Frustrating spins 1/2 on a 12-site fragment of the triangular lattice

All 12 sites have spin s = 1/2. H = Σ J Sᵢ·Sⱼ over 21 bonds:
J = 1 on 1–4, 2–4, 3–4, 3–6, 4–5, 4–7, 4–8, 5–9, 6–7, 7–10, 8–9, 8–10, 10–11, 10–12
J = x on 1–2, 1–3, 2–5, 3–7, 5–8, 7–8, 11–12
As x rises from 0, bound the first point x* at which the ground state's total spin changes.

Bounds are rounded outwards (lower ones down, upper ones up), and the intercepts and slopes of the states' lines are rounded up. Percentages come from the printed bounds.

Write H = A + xB. For x ≤ 0, Lieb–Mattis applies to the sublattices {1,2,3,5,7,8,11,12} and {4,6,9,10}, of spins 8×1/2 = 4 and 4×1/2 = 2, so S = 2. Let E be the lowest energy with S = 2, and F that of the other 6 sectors. Certified diagonalization (<0.1 s) gives, at x = 0:
S | multiplets | energy ≥ | slope ⟨B⟩ ≤
0 | 132 | −4.578 | 1.121
1 | 297 | −4.943 | 1.477
2 | 275 | −5.187 | 1.559
3 | 154 | −4.033 | 1.642
4 | 54 | −2.633 | 1.697
5 | 11 | −0.163 | 1.742
The one sector left out has energy ≥ 3.499.

Split B into solvable pieces, with S(…) summing spins:
  0.5 S₁·S(2,3) ≥ −0.5×(1/2)×(1 + 1) = −0.5; likewise S₂·S(1,5)
  0.5 S₃·S(1,7) ≥ −0.5×(1/2)×(1 + 1) = −0.5; likewise S₅·S(2,8)
  0.5 S₇·S(3,8) ≥ −0.5×(1/2)×(1 + 1) = −0.5; likewise S₈·S(5,7)
  S₁₁·S₁₂ ≥ −(1/2)×(1/2 + 1) = −0.75
Pairs in several pieces get their full J: 2×0.5 = 1 on 1–2, 1–3, 3–7, 7–8 (and pairs equivalent by symmetry). So B ≥ −2×0.5 − 2×0.5 − 2×0.5 − 0.75 = −3.75. By Weyl, F ≥ −4.943 − 3.75x while E's state at x = 0 gives E ≤ −5.186 + 1.559x, so x* ≥ 0.243/5.309 ≥ 0.0457.

E and F are concave, so they lie above their chords and below their states' lines ⟨A⟩ + x⟨B⟩. The spin holds while one of E's lines is under F's chords, and has changed once one of F's lines is under E's chords. A coarse scan first finds the spin changed at x = 0.5, so start there.
x = 0.5: E ≥ −4.445 with line −5.125 + 1.362x, and F ≥ −4.713 (S = 1) with line −4.662 − 0.1x.
  −5.186 + 1.559x minus F's chord is −0.243 at 0 and 0.3065 at 0.5, so x* ≥ 0.5×0.243/0.5495 ≥ 0.22.
  −4.662 − 0.1x minus E's chord is 0.525 at 0 and −0.267 at 0.5, so x* ≤ 0.5×0.525/0.792 ≤ 0.34.
x = 0.3: E ≥ −4.73 with line −5.173 + 1.478x, and F ≥ −4.701 (S = 1) with line −4.695 − 0.017x.
  [0, 0.3] is safe: at worst, at 0.3, −4.729 < −4.701.
  −5.173 + 1.478x minus F's chord is −0.0286 at 0.3 and 0.279 at 0.5, so x* ≥ 0.3 + 0.2×0.0286/0.3076 ≥ 0.3185.
  −4.695 − 0.017x minus E's chord is 0.0299 at 0.3 and −0.2585 at 0.5, so x* ≤ 0.3 + 0.2×0.0299/0.2884 ≤ 0.3208.
x = 0.322: E ≥ −4.6976 with line −5.1703 + 1.4683x, and F ≥ −4.7013 (S = 1) with line −4.6924 − 0.0272x.
  −5.1703 + 1.4683x minus F's chord is −0.02881 at 0.3 and 0.0037926 at 0.322, so x* ≥ 0.3 + 0.022×0.02881/0.0326026 ≥ 0.3194.
  −4.6924 − 0.0272x minus E's chord is 0.02944 at 0.3 and −0.0035584 at 0.322, so x* ≤ 0.3 + 0.022×0.02944/0.0329984 ≤ 0.3197.

So 0.3194 ≤ x* ≤ 0.3197. The width is 0.094% of the lower end, and Weyl's bound reached 14% of that end. To first order in x, S = 0 would cross at (−4.578 + 5.187)/(1.559 − 1.121) ≈ 1.39. Classical spins start to cant near 0.299. Further diagonalization finds a ground state with S = 1 at x = 0.321 and 0.5; S = 0 at x = 1; S = 1 at x = 1.5 and 2; S = 0 at x = 3, 5 and 10.